Which empty orbitals to use in a restricted T2′ condition

Example 1: diaziridine with its C–N3 bond stretched to 1.60 Å, in 6-31G

Diaziridine (CH₄N₂, SMILES C1NN1, with its heavy atoms numbered from the left), with its C–N3 bond stretched from 1.43 to 1.60 Å. Its nuclei are fixed at these points, in Å:
C 0.007 −0.239 0.827
N2 −0.197 0.775 −0.157
N3 0.193 −0.5 −0.74
H4 −0.879 −0.666 1.269
H5 0.932 −0.304 1.378
H6 0.587 1.423 −0.231
H7 −0.651 −0.946 −1.1
We keep 18 electrons in 32 localized RHF/6-31G orbitals, and freeze 6 core electrons. Filled in Hartree–Fock: 1 = σ(C–N2), 2 = σ(C–N3), 3 = σ(C–H4), 4 = σ(C–H5), 5 = sp(N2), 6 = σ(N2–N3), 7 = σ(N2–H6), 8 = sp(N3), 9 = σ(N3–H7). Empty: 10 = σ*(C–N2), 11 = σ*(C–N3), 12 = σ*(C–H4), 13 = σ*(C–H5), 14 = σ*(N2–N3), 15 = σ*(N2–H6), 16 = σ*(N3–H7). Outer (empty, and beyond the valence shells): 17–20 = s, px, py, pz on C; 21–24 = s, px, py, pz on N2; 25–28 = s, px, py, pz on N3; 29 = s on H4; 30 = s on H5; 31 = s on H6; 32 = s on H7.

H is the Hamiltonian in these orbitals, defined by its integrals rounded to doubles, and E₀ is its lowest singlet energy, in this finite basis and not the continuum. Energies are in millihartree, measured from the Hartree–Fock energy, rounded to −148.89749 hartree. Hartree–Fock means the solution that our iterations reach, which need not be the lowest. Bounds are proved, rounding errors included, and other numbers are only computed. The bounds are rounded outwards, and the windows between them come from the printed numbers. A solve can stop short of its optimum, usually by under 0.1 millihartree, so two solves of the same program can differ slightly.

A lower bound L comes from a semidefinite program that writes H − L as a sum of squares, plus terms that vanish at this electron number and spin. The P, Q and G conditions supply the squares O†O in which O is a sum of terms a_p a_q (P), of terms a†_p a†_q (Q), or of terms a†_p a_q and a constant (G). The T2′ condition supplies (C + u)†(C + u) + (C + v)(C + v)†, whose three-body parts cancel. Here C is a sum of cubic terms a†_p a_q a_r, and u and v are sums of single annihilators. We use the doublet part of T2′, in which C has spin ½ and is a sum of terms E_pq a_r, where E_pq = a†_p↑ a_q↑ + a†_p↓ a_q↓. The dual program minimizes the energy over one- and two-electron density matrices that give the vanishing terms a zero mean and no allowed square a negative one. No real state need have these relaxed density matrices. A square's mean is a quadratic form in its coefficients, so each condition says that this form's matrix has no negative eigenvalue. To write it, we normal-order the terms with respect to Hartree–Fock, and count distinct products of spin-orbital operators as orthonormal.

An upper bound comes from a trial state, for which we try two or more choices of orbitals and starting point, suggested by a rough solve with T2′, and keep the most promising. Apart from the bound, we compute the state's second-order perturbation correction, from a random sample of its terms if there are too many to sum.

A selected-CI trial state of about 1 million determinants in localized orbitals gives E₀ ≤ −344.9, and second-order perturbation theory would lower its energy by 7.8. P, Q and G give E₀ ≥ −462.3, so the window between the bounds is 117.4 wide.

The whole T2′ matrix has rows for 32³ = 32768 index triples pqr. To keep it small, we allow only the triples with at least two indices among the 9 occupied orbitals and k of the 23 empty ones, with any u and v. Rotating the empty orbitals among themselves changes neither E₀ nor the bound from P, Q and G, but it does change this restricted bound. So we compare several ways to choose and order them. For each we list the first few by their main components, with their Fock energies and their occupations in the trial state, which has 0.306 electrons in all the empty orbitals. Then for each k we give the share of those electrons that the k orbitals hold, from their unrounded occupations, and the lowest and fifth-lowest eigenvalues of the restricted matrix at the relaxed density matrices of P, Q and G. These are in thousandths. A negative eigenvalue is a violation, and any above −0.05 is shown as 0.

Canonical orbitals diagonalize the spin-averaged Fock matrix, lowest first.
number | main components | Fock energy | occupation
1 | 0.63 σ*(C–N3) − 0.47 σ*(N3–H7) + 0.31 outer s(H7) | 215 | 0.032
2 | 0.60 σ*(N2–H6) + 0.43 σ*(C–H5) − 0.37 outer s(H6) | 231 | 0.014
3 | 0.55 σ*(C–N3) + 0.42 σ*(C–H4) − 0.34 σ*(N2–H6) | 250 | 0.034
4 | 0.47 σ*(C–H5) + 0.42 σ*(C–N2) − 0.40 σ*(N3–H7) | 285 | 0.019
5 | 0.49 σ*(N2–N3) + 0.47 σ*(C–H4) − 0.40 σ*(C–H5) | 318 | 0.021
6 | 0.67 σ*(N2–N3) + 0.35 σ*(N3–H7) | 379 | 0.029
Restricted to the first k of these:
k | triples | share of the electrons | lowest eigenvalue | fifth | E₀ ≥ | gain
2 | 8954 | 15% | −35.3 | −19.8 | −397.0 | 65.3
4 | 11830 | 32% | −37.1 | −23.4 | −387.1 | 75.2
7 | 16384 | 54% | −39.2 | −29.0 | −372.3 | 90.0
9 | 19440 | 62% | −39.8 | −32.2 | −368.4 | 93.9
12 | 23814 | 73% | −40.5 | −34.2 | −362.8 | 99.5

Bare-core orbitals diagonalize the one-electron Hamiltonian in the field of just the nuclei and any frozen core, lowest first.
number | main components | Fock energy | occupation
1 | 0.95 σ*(N2–N3) | 614 | 0.045
2 | 0.69 σ*(C–N2) + 0.68 σ*(C–N3) | 678 | 0.035
3 | 0.66 σ*(C–N3) − 0.66 σ*(C–N2) | 534 | 0.059
4 | 0.85 σ*(N2–H6) − 0.42 outer px(N2) | 877 | 0.024
5 | 0.85 σ*(N3–H7) + 0.44 outer px(N3) | 887 | 0.024
6 | 0.64 σ*(C–H4) − 0.63 σ*(C–H5) + 0.39 outer px(C) | 819 | 0.020
Restricted to the first k of these:
k | triples | share of the electrons | lowest eigenvalue | fifth | E₀ ≥ | gain
2 | 8954 | 26% | −35.8 | −23.2 | −390.7 | 71.6
4 | 11830 | 53% | −37.9 | −28.1 | −378.8 | 83.5
7 | 16384 | 70% | −39.3 | −32.2 | −369.0 | 93.3
9 | 19440 | 76% | −40.0 | −33.6 | −365.2 | 97.1
12 | 23814 | 89% | −40.7 | −34.7 | −360.9 | 101.4

The trial state's natural orbitals diagonalize its density matrix, most occupied first.
number | main components | Fock energy | occupation
1 | 0.82 σ*(C–N3) − 0.44 σ*(N2–N3) − 0.36 σ*(C–N2) | 352 | 0.068
2 | 0.88 σ*(N2–N3) + 0.45 σ*(C–N3) | 496 | 0.046
3 | 0.90 σ*(C–N2) + 0.32 σ*(C–N3) | 622 | 0.032
4 | 0.86 σ*(N3–H7) + 0.41 σ*(N2–H6) | 685 | 0.027
5 | 0.85 σ*(N2–H6) − 0.41 σ*(N3–H7) | 696 | 0.025
6 | 0.70 σ*(C–H4) − 0.63 σ*(C–H5) | 660 | 0.022
Restricted to the first k of these:
k | triples | share of the electrons | lowest eigenvalue | fifth | E₀ ≥ | gain
2 | 8954 | 37% | −36.3 | −25.2 | −389.5 | 72.8
4 | 11830 | 56% | −38.2 | −29.5 | −378.2 | 84.1
7 | 16384 | 78% | −40.1 | −33.6 | −367.9 | 94.4
9 | 19440 | 87% | −40.6 | −34.4 | −363.7 | 98.6
12 | 23814 | 93% | −41.0 | −35.4 | −359.9 | 102.4

Excess orbitals diagonalize the relaxed density matrix of P, Q and G minus the trial state's, largest first.
number | main components | Fock energy | occupation
1 | 0.82 σ*(C–N3) − 0.46 σ*(C–N2) − 0.31 σ*(N2–N3) | 290 | 0.065
2 | 0.89 σ*(N2–N3) + 0.34 σ*(C–N3) | 378 | 0.042
3 | 0.68 σ*(N2–H6) − 0.45 σ*(C–N2) + 0.42 σ*(C–H5) | 446 | 0.022
4 | 0.60 σ*(N3–H7) + 0.49 σ*(C–H4) − 0.39 σ*(C–N2) | 479 | 0.023
5 | 0.52 σ*(C–H5) + 0.52 σ*(C–N2) + 0.48 σ*(C–H4) | 446 | 0.026
6 | 0.49 σ*(N3–H7) − 0.48 σ*(C–H4) − 0.43 σ*(C–H5) | 573 | 0.022
Restricted to the first k of these:
k | triples | share of the electrons | lowest eigenvalue | fifth | E₀ ≥ | gain
2 | 8954 | 35% | −36.3 | −24.6 | −389.8 | 72.5
4 | 11830 | 50% | −38.3 | −27.8 | −379.4 | 82.9
7 | 16384 | 73% | −40.2 | −33.6 | −367.8 | 94.5
9 | 19440 | 82% | −40.6 | −34.4 | −363.3 | 99.0
12 | 23814 | 89% | −41.0 | −35.2 | −359.9 | 102.4

All triples give E₀ ≥ −355.7, a window of 10.8, which is a gain of 106.6. As shares of that gain:
k | share of the triples | best orbitals | worst
2 | 27% | the trial state's natural, 68% | canonical, 61%
4 | 36% | the trial state's natural, 79% | canonical, 71%
7 | 50% | excess, 89% | canonical, 84%
9 | 59% | excess, 93% | canonical, 88%
12 | 73% | the trial state's natural and excess, 96% | canonical, 93%

Example 2: triazene with its N3–H6 bond stretched to 1.70 Å, in 6-31G

The definitions and methods carry over from above, with every symbol now referring to this example.

Triazene (H₃N₃, SMILES NN=N, with its heavy atoms numbered from the left), with its N3–H6 bond stretched from 1.04 to 1.70 Å. Its nuclei are fixed at these points, in Å:
N1 0.118 −1.033 0
N2 −0.526 0.115 0
N3 0.056 1.183 0
H4 1.138 −1.083 0
H5 −0.424 −1.879 0
H6 1.754 1.105 0
We keep 18 electrons in 30 localized RHF/6-31G orbitals, and freeze 6 core electrons. Filled in Hartree–Fock: 1 = pz(N1), 2 = σ(N1–N2), 3 = σ(N1–H4), 4 = σ(N1–H5), 5 = sp(N2), 6 = σ(N2–N3), 7 = πz(N2–N3), 8 = sp(N3), 9 = σ(N3–H6). Empty: 10 = σ*(N1–N2), 11 = σ*(N1–H4), 12 = σ*(N1–H5), 13 = σ*(N2–N3), 14 = πz*(N2–N3), 15 = σ*(N3–H6). Outer (empty, and beyond the valence shells): 16–19 = s, px, py, pz on N1; 20–23 = s, px, py, pz on N2; 24–27 = s, px, py, pz on N3; 28 = s on H4; 29 = s on H5; 30 = s on H6.

Energies are in millihartree, measured from the Hartree–Fock energy, rounded to −164.81244 hartree.

A selected-CI trial state of about 1 million determinants in localized orbitals gives E₀ ≤ −399.9, and second-order perturbation theory would lower its energy by 7.6. P, Q and G give E₀ ≥ −531.2, so the window between the bounds is 131.3 wide.

The whole T2′ matrix has rows for 30³ = 27000 index triples pqr. To keep it small, we allow only the triples with at least two indices among the 9 occupied orbitals and k of the 21 empty ones, with any u and v. Rotating the empty orbitals among themselves changes neither E₀ nor the bound from P, Q and G, but it does change this restricted bound. So we compare several ways to choose and order them. For each we list the first few by their main components, with their Fock energies and their occupations in the trial state, which has 0.470 electrons in all the empty orbitals.

Canonical orbitals diagonalize the spin-averaged Fock matrix, lowest first.
number | main components | Fock energy | occupation
1 | 0.94 σ*(N3–H6) | 87 | 0.173
2 | 0.97 πz*(N2–N3) | 144 | 0.098
3 | 0.63 σ*(N1–H5) + 0.55 σ*(N1–H4) − 0.38 outer s(H5) | 208 | 0.016
4 | 0.59 σ*(N1–H4) − 0.50 σ*(N1–H5) − 0.43 outer s(H4) | 268 | 0.014
5 | 0.70 σ*(N1–N2) + 0.40 outer py(N1) − 0.40 σ*(N2–N3) | 427 | 0.021
6 | 0.65 σ*(N2–N3) + 0.39 σ*(N1–N2) + 0.37 outer py(N2) | 621 | 0.018
Restricted to the first k of these:
k | triples | share of the electrons | lowest eigenvalue | fifth | E₀ ≥ | gain
1 | 7000 | 37% | −43.5 | −26.3 | −465.7 | 65.5
4 | 10816 | 64% | −48.0 | −31.0 | −446.1 | 85.1
7 | 14848 | 74% | −49.0 | −35.3 | −430.4 | 100.8
9 | 17496 | 79% | −49.8 | −36.5 | −424.5 | 106.7
11 | 20000 | 84% | −50.0 | −37.4 | −421.1 | 110.1

Localized orbitals are those listed above, valence before outer, and then by falling occupation in the trial state.
number | main components | Fock energy | occupation
1 | σ*(N3–H6) | 168 | 0.180
2 | πz*(N2–N3) | 190 | 0.106
3 | σ*(N1–N2) | 626 | 0.034
4 | σ*(N2–N3) | 806 | 0.028
5 | σ*(N1–H4) | 551 | 0.024
6 | σ*(N1–H5) | 555 | 0.021
Restricted to the first k of these:
k | triples | share of the electrons | lowest eigenvalue | fifth | E₀ ≥ | gain
1 | 7000 | 38% | −43.1 | −26.7 | −465.3 | 65.9
4 | 10816 | 74% | −47.3 | −33.7 | −438.2 | 93.0
7 | 14848 | 86% | −49.6 | −36.4 | −427.1 | 104.1
9 | 17496 | 90% | −49.9 | −37.3 | −421.5 | 109.7
11 | 20000 | 93% | −50.2 | −37.8 | −419.3 | 111.9

Bare-core orbitals diagonalize the one-electron Hamiltonian in the field of just the nuclei and any frozen core, lowest first.
number | main components | Fock energy | occupation
1 | 0.95 σ*(N1–N2) | 713 | 0.032
2 | 0.95 πz*(N2–N3) − 0.28 outer pz(N2) | 384 | 0.098
3 | 0.95 σ*(N2–N3) | 933 | 0.028
4 | 0.73 σ*(N3–H6) + 0.44 σ*(N1–H4) − 0.37 outer px(N3) | 582 | 0.102
5 | 0.58 σ*(N1–H4) − 0.55 σ*(N1–H5) − 0.39 σ*(N3–H6) | 820 | 0.044
6 | 0.52 outer s(N2) + 0.51 outer px(N2) + 0.42 outer py(N1) | 954 | 0.012
Restricted to the first k of these:
k | triples | share of the electrons | lowest eigenvalue | fifth | E₀ ≥ | gain
1 | 7000 | 6.9% | −40.0 | −19.7 | −468.2 | 63.0
4 | 10816 | 55% | −45.9 | −30.9 | −439.7 | 91.5
7 | 14848 | 70% | −48.0 | −35.0 | −427.8 | 103.4
9 | 17496 | 78% | −49.2 | −36.4 | −422.2 | 109.0
11 | 20000 | 82% | −49.6 | −37.4 | −419.0 | 112.2

Relaxed natural orbitals diagonalize the relaxed density matrix of P, Q and G, most occupied first.
number | main components | Fock energy | occupation
1 | 0.98 σ*(N3–H6) | 125 | 0.183
2 | πz*(N2–N3) | 199 | 0.107
3 | 0.78 σ*(N1–N2) + 0.51 σ*(N1–H4) + 0.30 σ*(N1–H5) | 490 | 0.033
4 | 0.73 σ*(N2–N3) + 0.62 σ*(N1–H4) − 0.26 σ*(N1–N2) | 598 | 0.027
5 | 0.70 σ*(N1–H5) − 0.52 σ*(N1–N2) − 0.35 σ*(N2–N3) | 669 | 0.022
6 | 0.62 σ*(N1–H5) + 0.57 σ*(N2–N3) − 0.49 σ*(N1–H4) | 752 | 0.023
Restricted to the first k of these:
k | triples | share of the electrons | lowest eigenvalue | fifth | E₀ ≥ | gain
1 | 7000 | 39% | −43.7 | −26.8 | −465.2 | 66.0
4 | 10816 | 74% | −48.0 | −33.6 | −438.2 | 93.0
7 | 14848 | 87% | −49.7 | −36.5 | −426.5 | 104.7
9 | 17496 | 92% | −50.0 | −37.5 | −420.7 | 110.5
11 | 20000 | 95% | −50.4 | −38.1 | −417.5 | 113.7

Excess orbitals diagonalize the relaxed density matrix of P, Q and G minus the trial state's, largest first.
number | main components | Fock energy | occupation
1 | πz*(N2–N3) | 171 | 0.105
2 | 0.90 σ*(N3–H6) − 0.38 σ*(N1–N2) | 130 | 0.166
3 | 0.71 σ*(N1–H4) + 0.47 σ*(N1–N2) + 0.43 σ*(N1–H5) | 356 | 0.030
4 | 0.64 σ*(N2–N3) + 0.47 σ*(N1–H4) − 0.38 σ*(N1–H5) | 505 | 0.028
5 | 0.72 σ*(N1–H5) − 0.60 σ*(N1–N2) | 519 | 0.022
6 | 0.69 σ*(N2–N3) − 0.45 σ*(N1–H4) + 0.29 σ*(N1–H5) | 747 | 0.027
Restricted to the first k of these:
k | triples | share of the electrons | lowest eigenvalue | fifth | E₀ ≥ | gain
1 | 7000 | 22% | −42.2 | −26.2 | −465.2 | 66.0
4 | 10816 | 70% | −48.2 | −33.1 | −439.5 | 91.7
7 | 14848 | 83% | −49.6 | −36.5 | −425.4 | 105.8
9 | 17496 | 87% | −50.1 | −37.5 | −420.7 | 110.5
11 | 20000 | 91% | −50.3 | −38.0 | −417.5 | 113.7

All triples give E₀ ≥ −413.0, a window of 13.1, which is a gain of 118.2. As shares of that gain:
k | share of the triples | best orbitals | worst
1 | 26% | relaxed natural and excess, 56% | bare-core, 53%
4 | 40% | localized and relaxed natural, 79% | canonical, 72%
7 | 55% | excess, 90% | canonical, 85%
9 | 65% | relaxed natural and excess, 93% | canonical, 90%
11 | 74% | relaxed natural and excess, 96% | canonical, 93%

Example 3: the cation CH₃FNO⁺ (SMILES [CH2+]N(O)F) with its F–N–O–H7 dihedral at 180°, in 6-31G

The definitions and methods carry over from above, with every symbol now referring to this example.

The cation CH₃FNO⁺ (SMILES [CH2+]N(O)F), turned about its N–O bond so that the dihedral F–N–O–H7 is 180° (from 0°). Its nuclei are fixed at these points, in Å:
C 1.035 −0.299 −0.739
N 0.045 −0.004 −0.022
O 0.008 0.848 0.954
F −1.153 −0.603 −0.233
H5 0.941 −1.033 −1.531
H6 1.988 0.19 −0.558
H7 0.857 1.308 1.142
We keep 24 electrons in 38 localized RHF/6-31G orbitals, and freeze 8 core electrons. Filled in Hartree–Fock: 1 = σ(C–N), 2 = π(C–N), 3 = σ(C–H5), 4 = σ(C–H6), 5 = σ(N–O), 6 = σ(N–F), 7 = sp(O), 8 = p(O), 9 = σ(O–H7), 10 = s(F), 11 = p(F), 12 = p′(F). Empty: 13 = σ*(C–N), 14 = π*(C–N), 15 = σ*(C–H5), 16 = σ*(C–H6), 17 = σ*(N–O), 18 = σ*(N–F), 19 = σ*(O–H7). Outer (empty, and beyond the valence shells): 20–23 = s, px, py, pz on C; 24–27 = s, px, py, pz on N; 28–31 = s, px, py, pz on O; 32–35 = s, px, py, pz on F; 36 = s on H5; 37 = s on H6; 38 = s on H7.

Energies are in millihartree, measured from the Hartree–Fock energy, rounded to −267.78374 hartree.

A selected-CI trial state of about 2 million determinants in localized orbitals gives E₀ ≤ −468.4, and second-order perturbation theory would lower its energy by 12.5. P, Q and G give E₀ ≥ −618.3, so the window between the bounds is 149.9 wide.

The whole T2′ matrix has rows for 38³ = 54872 index triples pqr. To keep it small, we allow only the triples with all three indices among the 12 occupied orbitals and k of the 26 empty ones, with any u and v. Rotating the empty orbitals among themselves changes neither E₀ nor the bound from P, Q and G, but it does change this restricted bound. So we compare several ways to choose and order them. For each we list the first few by their main components, with their Fock energies and their occupations in the trial state, which has 0.373 electrons in all the empty orbitals.

Canonical orbitals diagonalize the spin-averaged Fock matrix, lowest first.
number | main components | Fock energy | occupation
1 | 0.98 π*(C–N) | −164 | 0.096
2 | 0.63 σ*(O–H7) − 0.53 σ*(N–F) + 0.39 σ*(C–H6) | −64 | 0.028
3 | 0.57 σ*(N–F) + 0.53 σ*(C–H5) + 0.40 σ*(O–H7) | −14 | 0.027
4 | 0.67 σ*(C–H6) − 0.40 outer s(H6) + 0.39 σ*(N–O) | 30 | 0.018
5 | 0.52 σ*(C–H5) − 0.40 σ*(N–O) − 0.37 outer s(H5) | 64 | 0.023
6 | 0.48 σ*(C–N) − 0.44 outer px(C) + 0.35 σ*(N–F) | 146 | 0.013
7 | 0.68 σ*(N–O) − 0.34 outer px(C) + 0.28 outer s(H6) | 229 | 0.020
Restricted to the first k of these:
k | triples | share of the electrons | lowest eigenvalue | fifth | E₀ ≥ | gain
3 | 3375 | 41% | −15.8 | −8.9 | −614.4 | 3.9
7 | 6859 | 60% | −27.9 | −16.9 | −598.8 | 19.5
12 | 13824 | 72% | −36.9 | −25.8 | −575.8 | 42.5
18 | 27000 | 88% | −44.3 | −35.1 | −540.6 | 77.7
23 | 42875 | 97% | −47.5 | −38.7 | −513.1 | 105.2

Exchange orbitals diagonalize the exchange operator of the occupied orbitals that aren't frozen, largest first.
number | main components | Fock energy | occupation
1 | 0.92 σ*(N–F) + 0.27 σ*(N–O) | 177 | 0.056
2 | 0.93 σ*(N–O) − 0.25 σ*(N–F) | 308 | 0.039
3 | 0.92 π*(C–N) | 111 | 0.095
4 | 0.86 σ*(C–N) + 0.29 σ*(O–H7) | 663 | 0.022
5 | 0.84 σ*(O–H7) − 0.31 σ*(C–N) + 0.27 outer s(H7) | 622 | 0.022
6 | 0.92 outer s(F) | 1658 | 0.008
7 | 0.62 outer pz(F) + 0.42 outer py(F) − 0.38 outer px(F) | 1138 | 0.014
Restricted to the first k of these:
k | triples | share of the electrons | lowest eigenvalue | fifth | E₀ ≥ | gain
3 | 3375 | 51% | −19.3 | −13.3 | −608.4 | 9.9
7 | 6859 | 69% | −26.7 | −19.6 | −589.1 | 29.2
12 | 13824 | 89% | −37.5 | −28.3 | −556.0 | 62.3
18 | 27000 | 96% | −43.5 | −35.6 | −513.9 | 104.4
23 | 42875 | 99% | −47.1 | −39.2 | −493.8 | 124.5

MP2 natural orbitals diagonalize the density matrix of MP2's double excitations, most occupied first.
number | main components | Fock energy | occupation
1 | 0.98 π*(C–N) | −47 | 0.103
2 | 0.96 σ*(N–F) | 126 | 0.057
3 | 0.95 σ*(N–O) | 288 | 0.039
4 | 0.72 σ*(C–N) + 0.49 σ*(O–H7) − 0.34 outer px(O) | 591 | 0.022
5 | 0.70 σ*(O–H7) − 0.61 σ*(C–N) − 0.28 outer px(O) | 471 | 0.022
6 | 0.60 outer pz(F) + 0.43 outer py(F) − 0.31 outer px(F) | 960 | 0.014
7 | 0.55 outer py(O) − 0.49 outer pz(O) + 0.34 outer py(N) | 852 | 0.014
Restricted to the first k of these:
k | triples | share of the electrons | lowest eigenvalue | fifth | E₀ ≥ | gain
3 | 3375 | 53% | −22.1 | −15.4 | −607.1 | 11.2
7 | 6859 | 73% | −32.2 | −24.6 | −586.7 | 31.6
12 | 13824 | 91% | −40.6 | −30.8 | −554.8 | 63.5
18 | 27000 | 98% | −45.6 | −37.1 | −512.8 | 105.5
23 | 42875 | 100% | −48.1 | −40.0 | −491.6 | 126.7

Relaxed natural orbitals diagonalize the relaxed density matrix of P, Q and G, most occupied first.
number | main components | Fock energy | occupation
1 | π*(C–N) | −112 | 0.104
2 | 0.95 σ*(N–F) | 47 | 0.056
3 | 0.93 σ*(N–O) | 201 | 0.038
4 | 0.84 σ*(O–H7) + 0.41 σ*(C–H6) | 308 | 0.023
5 | 0.74 σ*(C–N) + 0.43 σ*(C–H6) + 0.42 σ*(C–H5) | 402 | 0.022
6 | 0.71 σ*(C–H5) − 0.58 σ*(C–N) − 0.28 σ*(O–H7) | 457 | 0.019
7 | 0.74 σ*(C–H6) − 0.47 σ*(C–H5) − 0.26 σ*(N–O) | 449 | 0.019
Restricted to the first k of these:
k | triples | share of the electrons | lowest eigenvalue | fifth | E₀ ≥ | gain
3 | 3375 | 53% | −23.9 | −15.8 | −606.8 | 11.5
7 | 6859 | 76% | −37.3 | −26.3 | −581.4 | 36.9
12 | 13824 | 91% | −43.5 | −32.2 | −554.8 | 63.5
18 | 27000 | 98% | −47.0 | −37.8 | −515.4 | 102.9
23 | 42875 | 100% | −48.4 | −40.1 | −492.6 | 125.7

Excess orbitals diagonalize the relaxed density matrix of P, Q and G minus the trial state's, largest first.
number | main components | Fock energy | occupation
1 | 0.99 π*(C–N) | −126 | 0.102
2 | 0.92 σ*(N–F) | −1 | 0.053
3 | 0.88 σ*(N–O) | 139 | 0.036
4 | 0.70 σ*(O–H7) + 0.51 σ*(C–H6) − 0.30 σ*(C–N) | 161 | 0.021
5 | 0.67 σ*(C–N) + 0.48 σ*(C–H5) + 0.45 σ*(C–H6) | 338 | 0.021
6 | 0.62 σ*(C–H5) − 0.54 σ*(C–N) − 0.34 σ*(O–H7) | 377 | 0.018
7 | 0.57 σ*(C–H6) − 0.41 σ*(C–H5) − 0.40 σ*(O–H7) | 423 | 0.019
Restricted to the first k of these:
k | triples | share of the electrons | lowest eigenvalue | fifth | E₀ ≥ | gain
3 | 3375 | 51% | −23.8 | −14.8 | −608.2 | 10.1
7 | 6859 | 72% | −36.7 | −24.6 | −585.1 | 33.2
12 | 13824 | 87% | −43.6 | −32.7 | −554.2 | 64.1
18 | 27000 | 95% | −46.8 | −37.5 | −524.2 | 94.1
23 | 42875 | 99% | −48.4 | −39.8 | −495.7 | 122.6

All triples give E₀ ≥ −486.9, a window of 18.5, which is a gain of 131.4. As shares of that gain:
k | share of the triples | best orbitals | worst
3 | 6.2% | relaxed natural, 8.8% | canonical, 3.0%
7 | 12% | relaxed natural, 28% | canonical, 15%
12 | 25% | excess, 49% | canonical, 32%
18 | 49% | MP2 natural, 80% | canonical, 59%
23 | 78% | MP2 natural, 96% | canonical, 80%